Building the Kantorovich potential of seven dipoles on 13 sites of a square lattice

A finite lattice model has seven dipoles, at most one per site. The sites are A (1,0), B (0,1), C (1,1), D (2,1), E (0,2), F (1,2), G (2,2), H (3,2), J (0,3), K (1,3), L (2,3), M (2,4), P (2,5):

    A
  B C D
  E F G H
  J K L
      M
      P

The dipolar pair energy 400/r³ is rounded to w = 400, 141, 50, 36, 18, 15, 13, 9, 6, 6, 4, 3 at squared distances r² = 1, 2, 4, 5, 8, 9, 10, 13, 16, 17, 20, 26. The mean occupations are ρ = A 0.15, B 0.25, C 0.25, D 0.25, E 0.45, F 0.45, G 0.45, H 0.5, J 0.75, K 0.8, L 0.8, M 0.95, P 0.95. A plan is a mixture of configurations (lists of occupied sites) with these means, and V is the least mean repulsion of any plan. No quantum state with these occupations has less.

The pair energies are
    B   C   D   E   F   G   H   J   K   L   M   P
A 141 400 141  36  50  36  18  13  15  13   6   3
B     400  50 400 141  36  13  50  36  18   9   4
C         400 141 400 141  36  36  50  36  13   6
D              36 141 400 141  18  36  50  15   6
E                 400  50  15 400 141  36  18   9
F                     400  50 141 400 141  36  13
G                         400  36 141 400  50  15
H                              13  36 141  36  13
J                                 400  50  36  18
K                                     400 141  36
L                                         400  50
M                                             400

Given any potential u on the sites, call a configuration's repulsion minus its sum of u its net energy. If c is the lowest of the 1716 net energies, averaging gives V ≥ c + Σ u_i ρ_i. Start from the potential of ρ less the one unit of charge nearest the site (its own first), rounded: u = A 100, B 206, C 399, D 279, E 607, F 928, G 854, H 270, J 605, K 1066, L 1063, M 895, P 470. The lowest is AFHJLMP, with c = 1641 − 100 − 928 − 270 − 605 − 1063 − 895 − 470 = −2690, so V ≥ −2690 + 4899.75 = 2209.75.

If every lowest configuration has at most k dipoles in a set S, but ρ(S) > k, raising u on S by δ gains δ(ρ(S) − k), until a fuller configuration ties. Each step scans many sets for an S with a large gain. It lists the configurations that are lowest, then one that ties with them soonest and its present net energy.
1. S = DJK has ρ = 1.8 but gets 1 from AFHJLMP. BDFJLMP has 2 there, at 1787 − 206 − 279 − 928 − 605 − 1063 − 895 − 470 = −2659, so δ = 31. Now u = (100, 206, 399, 310, 607, 928, 854, 270, 636, 1097, 1063, 895, 470), c = −2721, V ≥ 2234.55.
2. S = JKL has ρ = 2.35 but gets 2 from AFHJLMP, BDFJLMP. CGJKLMP has 3 there, at 2855 − 399 − 854 − 636 − 1097 − 1063 − 895 − 470 = −2559, so δ = 162. Now u = (100, 206, 399, 310, 607, 928, 854, 270, 798, 1259, 1225, 895, 470), c = −3045, V ≥ 2291.25.
3. S = DHKM has ρ = 2.5 but gets 2 from AFHJLMP, BDFJLMP, CGJKLMP. DFHJLMP has 3 there, at 1909 − 310 − 928 − 270 − 798 − 1225 − 895 − 470 = −2987, so δ = 58. Now u = (100, 206, 399, 368, 607, 928, 854, 328, 798, 1317, 1225, 953, 470), c = −3161, V ≥ 2320.25.
4. S = BEFGHJKM has ρ = 4.6 but gets 4 from AFHJLMP, BDFJLMP, CGJKLMP, DFHJLMP. BFHJLMP has 5 there, at 1773 − 206 − 928 − 328 − 798 − 1225 − 953 − 470 = −3135, so δ = 26. Now u = (100, 232, 399, 368, 633, 954, 880, 354, 824, 1343, 1225, 979, 470), c = −3265, V ≥ 2335.85.
5. S = ABDGHKMP has ρ = 4.3 but gets 4 from AFHJLMP, BDFJLMP, BFHJLMP, CGJKLMP, DFHJLMP. BDHJKLP has 5 there, at 1579 − 232 − 368 − 354 − 824 − 1343 − 1225 − 470 = −3237, so δ = 28. Now u = (128, 260, 399, 396, 633, 954, 908, 382, 824, 1371, 1225, 1007, 498), c = −3377, V ≥ 2344.25.
6. S = EFGHJKLMP has ρ = 6.1 but gets at most 6 from AFHJLMP, BDFJLMP, BDHJKLP, BFHJLMP, CGJKLMP, DFHJLMP. FHJKLMP has 7 there, at 2951 − 954 − 382 − 824 − 1371 − 1225 − 1007 − 498 = −3310, so δ = 67. Now u = (128, 260, 399, 396, 700, 1021, 975, 449, 891, 1438, 1292, 1074, 565), c = −3779, V ≥ 2350.95.
7. S = BCDEFK has ρ = 2.45 but gets at most 2 from AFHJLMP, BFHJLMP, CGJKLMP, DFHJLMP, FHJKLMP. CEGKLMP has 3 there, at 2674 − 399 − 700 − 975 − 1438 − 1292 − 1074 − 565 = −3769, so δ = 10. Now u = (128, 270, 409, 406, 710, 1031, 975, 449, 891, 1448, 1292, 1074, 565), c = −3799, V ≥ 2355.45.
8. S = BDK has ρ = 1.3 but gets 1 from BFHJLMP, CEGKLMP, CGJKLMP, DFHJLMP, FHJKLMP. BGJKLMP has 2 there, at 2726 − 270 − 975 − 891 − 1448 − 1292 − 1074 − 565 = −3789, so δ = 10. Now u = (128, 280, 409, 416, 710, 1031, 975, 449, 891, 1458, 1292, 1074, 565), c = −3809, V ≥ 2358.45.
9. S = ABCDEFJKM has ρ = 4.3 but gets 4 from BFHJLMP, BGJKLMP, CEGKLMP, CGJKLMP, DFHJLMP, FHJKLMP. CEGJKMP has 5 there, at 2278 − 409 − 710 − 975 − 891 − 1458 − 1074 − 565 = −3804, so δ = 5. Now u = (133, 285, 414, 421, 715, 1036, 975, 449, 896, 1463, 1292, 1079, 565), c = −3829, V ≥ 2359.95.
10. S = ABCDFGHKM has ρ = 4.05 but gets 4 from BFHJLMP, BGJKLMP, CEGJKMP, CEGKLMP, CGJKLMP, DFHJLMP, FHJKLMP. DFHJKLM has 5 there, at 2822 − 421 − 1036 − 449 − 896 − 1463 − 1292 − 1079 = −3814, so δ = 15. Now u = (148, 300, 429, 436, 715, 1051, 990, 464, 896, 1478, 1292, 1094, 565), c = −3889, V ≥ 2360.7.
11. S = A has ρ = 0.15 but gets none from BFHJLMP, BGJKLMP, CEGJKMP, CEGKLMP, CGJKLMP, DFHJKLM, DFHJLMP, FHJKLMP. AFHJKLM has 1 there, at 2536 − 148 − 1051 − 464 − 896 − 1478 − 1292 − 1094 = −3887, so δ = 2. Now u = (150, 300, 429, 436, 715, 1051, 990, 464, 896, 1478, 1292, 1094, 565), c = −3889, V ≥ 2361.
12. S = ABDEFKP has ρ = 3.3 but gets at most 3 from AFHJKLM, BFHJLMP, BGJKLMP, CEGJKMP, CEGKLMP, CGJKLMP, DFHJKLM, DFHJLMP, FHJKLMP. AEGJKMP has 4 there, at 2000 − 150 − 715 − 990 − 896 − 1478 − 1094 − 565 = −3888, so δ = 1. Now u = (151, 301, 429, 437, 716, 1052, 990, 464, 896, 1479, 1292, 1094, 566), c = −3892, V ≥ 2361.3.
13. S = ABCDFKMP has ρ = 4.05 but gets 4 from AEGJKMP, AEGKLMP, AFHJKLM, BFHJLMP, BGJKLMP, CEGJKMP, CEGKLMP, DEHKLMP, DFHJKLM, DFHJKLP, DFHJLMP, FHJKLMP. DFJKLMP has 5 there, at 2928 − 437 − 1052 − 896 − 1479 − 1292 − 1094 − 566 = −3888, so δ = 4. Now u = (155, 305, 433, 441, 716, 1056, 990, 464, 896, 1483, 1292, 1098, 570), c = −3908, V ≥ 2361.5.

The lowest configurations can now be mixed into ρ, and such a plan attains the bound:
probability | configuration | repulsion | sum of u
0.2 | CEGJKMP | 2278 | 6186
0.15 | BFHJLMP | 1773 | 5681
0.1 | AEGKLMP | 2396 | 6304
0.1 | BGJKLMP | 2726 | 6634
0.1 | DEHKLMP | 2156 | 6064
0.1 | FHJKLMP | 2951 | 6859
0.05 | AFHJKLM | 2536 | 6444
0.05 | CEGKLMP | 2674 | 6582
0.05 | DFHJKLP | 2294 | 6202
0.05 | DFHJLMP | 1909 | 5817
0.05 | DFJKLMP | 2928 | 6836
Hence V = 0.2·2278 + 0.15·1773 + 0.1·2396 + 0.1·2726 + 0.1·2156 + 0.1·2951 + 0.05·2536 + 0.05·2674 + 0.05·2294 + 0.05·1909 + 0.05·2928 = 2361.5, which is 526.43 below the mean field, Σ_{i<j} w_ij ρ_i ρ_j ≈ 2887.93. Relative to that 526.43, the gap was 29% initially, 7.8% after step 3, 1.1% after step 7, 0.15% after step 10 and 0.038% after step 12.